Bazley against Temple for masses 3/2, 1 and ∞ and charges −1, −1 and 20

In the 3D continuum (ħ = 1), three particles with masses 3/2, 1 and ∞ and charges −1, −1 and 20 have
H = p₁²/3 + p₂²/2 + 1/r₁₂ − 20/r₁₃ − 20/r₂₃.
E is the bottom of the spectrum, with particle 3 fixed.

Final and intermediate bounds are rounded outwards (lower ones down, upper ones up). Gaps come from the printed bounds.

1. Bazley's projection. Without 1/r₁₂ the ground state is exp(−30r₁₃ − 20r₂₃), at −300 − 200 = −500, and the next level is 150 higher. That alone gives E ≥ −500. The bare ground state has ⟨r₁₂⟩ = 3/60 + 3/40 − (3·30² + 7·30·20 + 3·20²)/(2·50³) = 0.0926, so by Cauchy–Schwarz 1/r₁₂ is at least 1/0.0926 times its projector. That lifts this one state and leaves the next level where it is.
E ≥ −500 + min(1/0.0926, 150) ≥ −489.21. It also shows that H's second level is at least −350.

2. Unscreened exponents. For ψ = exp(−30r₁₃ − 20r₂₃),
Hψ/ψ = −500 + 1/r₁₂.
1/r₁₃ has mean and standard deviation 30, and 1/r₂₃ has 20, independently. Particle 2's cloud has the potential 1/r − (20 + 1/r)e^(−40r), and ⟨1/r₁₂²⟩ = ∫k dk/((1 + k²/3600)(1 + k²/1600))².
⟨1/r₁₂⟩ = 30·20·(30² + 3·30·20 + 20²)/50³ = 14.88
⟨1/r₁₂²⟩ = 2·600²·1300/500² − 8·600⁴·ln(30/20)/500³ ≈ 380.910, so Var(1/r₁₂) ≈ 159.50
⟨1/(r₁₂r₁₃)⟩ = 30²·20·70/50² = 504, so their covariance is about 57.6
⟨1/(r₁₂r₂₃)⟩ = 20²·30·80/50² = 384, so their covariance is about 86.4
H's mean is −500 + 14.88, or −485.12, so E ≤ −485.12. Its variance, about 159.50, is at most 159.5.
Temple's inequality, mean − variance/(second level − mean), gives E ≥ −485.12 − 159.5/(485.12 − 350) ≥ −486.31.

3. Screened exponents. For ψ = exp(−29.7r₁₃ − 19.5r₂₃),
Hψ/ψ = −484.155 − 0.2/r₁₃ − 0.5/r₂₃ + 1/r₁₂.
1/r₁₃ has mean and standard deviation 29.7, and 1/r₂₃ has 19.5, independently.
⟨1/r₁₂⟩ = 29.7·19.5·(29.7² + 3·29.7·19.5 + 19.5²)/49.2³ ≈ 14.58769
⟨1/r₁₂²⟩ = 2·579.15²·1262.34/501.84² − 8·579.15⁴·ln(29.7/19.5)/501.84³ ≈ 366.3092, so Var(1/r₁₂) ≈ 153.51
⟨1/(r₁₂r₁₃)⟩ = 29.7²·19.5·68.7/49.2² ≈ 488.1733, so their covariance is about 54.919
⟨1/(r₁₂r₂₃)⟩ = 19.5²·29.7·78.9/49.2² ≈ 368.1056, so their covariance is about 83.646
H's mean is −484.155 − 0.2·29.7 − 0.5·19.5 + 14.58769, between −485.26 and −485.25, so E ≤ −485.25. Its variance, about (0.2·29.7)² + (0.5·19.5)² + 153.51 − 0.4·54.919 − 83.646, is at most 178.3.
Temple's inequality gives E ≥ −485.26 − 178.3/(485.25 − 350) ≥ −486.58.

4. Retuned exponents, aimed at Temple's bound. For ψ = exp(−29.9r₁₃ − 19.8r₂₃),
Hψ/ψ = −148207/300 − 1/(15r₁₃) − 0.2/r₂₃ + 1/r₁₂.
1/r₁₃ has mean and standard deviation 29.9, and 1/r₂₃ has 19.8, independently.
⟨1/r₁₂⟩ = 29.9·19.8·(29.9² + 3·29.9·19.8 + 19.8²)/49.7³ ≈ 14.76685
⟨1/r₁₂²⟩ = 2·592.02²·1286.05/501.97² − 8·592.02⁴·ln(29.9/19.8)/501.97³ ≈ 375.2365, so Var(1/r₁₂) ≈ 157.18
⟨1/(r₁₂r₁₃)⟩ = 29.9²·19.8·69.5/49.7² ≈ 498.0576, so their covariance is about 56.529
⟨1/(r₁₂r₂₃)⟩ = 19.8²·29.9·79.6/49.7² ≈ 377.7477, so their covariance is about 85.364
H's mean is −148207/300 − (1/15)·29.9 − 0.2·19.8 + 14.76685, between −485.21 and −485.20, so E ≤ −485.20. Its variance, about ((1/15)·29.9)² + (0.2·19.8)² + 157.18 − (2/15)·56.529 − 0.4·85.364, is at most 135.2.
Temple's inequality gives E ≥ −485.21 − 135.2/(485.20 − 350) = −486.21.

Result: −486.21 ≤ E ≤ −485.25. Relative to the trial state's total binding, 485.25, the gaps are 3.0% (no repulsion), 0.82% (Bazley), 0.22% (Temple, unscreened exponents), 0.27% (Temple, screened exponents) and 0.20% (Temple, retuned exponents). A large basis gives −485.32 (uncertified), 0.89 above the lower bound and 0.07 below the upper. By Eckart's inequality, the ground state's weight in exp(−29.7r₁₃ − 19.5r₂₃) is at least (485.25 − 350)/(486.21 − 350) ≥ 0.9929.

Second case. Three particles with masses 3/2, 1 and ∞ and charges −1/2, −1 and 20 have
H = p₁²/3 + p₂²/2 + 1/(2r₁₂) − 10/r₁₃ − 20/r₂₃.

1. Bazley's projection. Without 1/(2r₁₂) the ground state is exp(−15r₁₃ − 20r₂₃), at −75 − 200 = −275, and the next level is 225/4 higher. That alone gives E ≥ −275. The bare ground state has ⟨r₁₂⟩ = 3/30 + 3/40 − (3·15² + 7·15·20 + 3·20²)/(2·35³) ≤ 0.1287, so by Cauchy–Schwarz 1/(2r₁₂) is at least (1/2)/0.1287 times its projector.
E ≥ −275 + min((1/2)/0.1287, 225/4) ≥ −271.115. It also shows that H's second level is at least −218.75.

2. Unscreened exponents. For ψ = exp(−15r₁₃ − 20r₂₃),
Hψ/ψ = −275 + 1/(2r₁₂).
1/r₁₃ has mean and standard deviation 15, and 1/r₂₃ has 20, independently. Particle 2's cloud has the potential 1/r − (20 + 1/r)e^(−40r), and ⟨1/r₁₂²⟩ = ∫k dk/((1 + k²/900)(1 + k²/1600))².
⟨1/r₁₂⟩ = 15·20·(15² + 3·15·20 + 20²)/35³ ≈ 10.67055
⟨1/r₁₂²⟩ = 2·300²·625/175² − 8·300⁴·ln(20/15)/175³ ≈ 195.1164, so Var(1/r₁₂) ≈ 81.256
⟨1/(r₁₂r₁₃)⟩ = 15²·20·55/35² ≈ 202.0408, so their covariance is about 41.983
⟨1/(r₁₂r₂₃)⟩ = 20²·15·50/35² ≈ 244.8980, so their covariance is about 31.487
H's mean is −275 + (1/2)·10.67055, between −269.665 and −269.664, so E ≤ −269.664. Its variance, about (1/4)·81.256, is at most 20.32.
Temple's inequality, mean − variance/(second level − mean), gives E ≥ −269.665 − 20.32/(269.664 − 218.75) ≥ −270.065.

3. Screened exponents. For ψ = exp(−14.7r₁₃ − 20r₂₃),
Hψ/ψ = −272.03 − 0.2/r₁₃ + 1/(2r₁₂).
1/r₁₃ has mean and standard deviation 14.7, and 1/r₂₃ has 20, independently.
⟨1/r₁₂⟩ = 14.7·20·(14.7² + 3·14.7·20 + 20²)/34.7³ ≈ 10.54136
⟨1/r₁₂²⟩ = 2·294²·616.09/183.91² − 8·294⁴·ln(20/14.7)/183.91³ ≈ 190.5314, so Var(1/r₁₂) ≈ 79.411
⟨1/(r₁₂r₁₃)⟩ = 14.7²·20·54.7/34.7² ≈ 196.3329, so their covariance is about 41.375
⟨1/(r₁₂r₂₃)⟩ = 20²·14.7·49.4/34.7² ≈ 241.2378, so their covariance is about 30.411
H's mean is −272.03 − 0.2·14.7 + (1/2)·10.54136, between −269.700 and −269.699, so E ≤ −269.699. Its variance, about (0.2·14.7)² + (1/4)·79.411 − 0.2·41.375, is at most 20.23.
Temple's inequality gives E ≥ −269.700 − 20.23/(269.699 − 218.75) ≥ −270.098.

4. Retuned exponents, aimed at Temple's bound. For ψ = exp(−14.9r₁₃ − 20r₂₃),
Hψ/ψ = −82201/300 − 1/(15r₁₃) + 1/(2r₁₂).
1/r₁₃ has mean and standard deviation 14.9, and 1/r₂₃ has 20, independently.
⟨1/r₁₂⟩ = 14.9·20·(14.9² + 3·14.9·20 + 20²)/34.9³ ≈ 10.62777
⟨1/r₁₂²⟩ = 2·298²·622.01/177.99² − 8·298⁴·ln(20/14.9)/177.99³ ≈ 193.5913, so Var(1/r₁₂) ≈ 80.642
⟨1/(r₁₂r₁₃)⟩ = 14.9²·20·54.9/34.9² ≈ 200.1355, so their covariance is about 41.782
⟨1/(r₁₂r₂₃)⟩ = 20²·14.9·49.8/34.9² ≈ 243.6827, so their covariance is about 31.127
H's mean is −82201/300 − (1/15)·14.9 + (1/2)·10.62777, between −269.683 and −269.682, so E ≤ −269.682. Its variance, about ((1/15)·14.9)² + (1/4)·80.642 − (1/15)·41.782, is at most 18.37.
Temple's inequality gives E ≥ −269.683 − 18.37/(269.682 − 218.75) ≥ −270.044.

Result: −270.044 ≤ E ≤ −269.699. Relative to the trial state's total binding, 269.699, the gaps are 2.0% (no repulsion), 0.53% (Bazley), 0.14% (Temple, unscreened exponents), 0.15% (Temple, screened exponents) and 0.13% (Temple, retuned exponents). A large basis gives −269.722 (uncertified). By Eckart's inequality, the ground state's weight in exp(−14.7r₁₃ − 20r₂₃) is at least (269.699 − 218.75)/(270.044 − 218.75) ≥ 0.9932.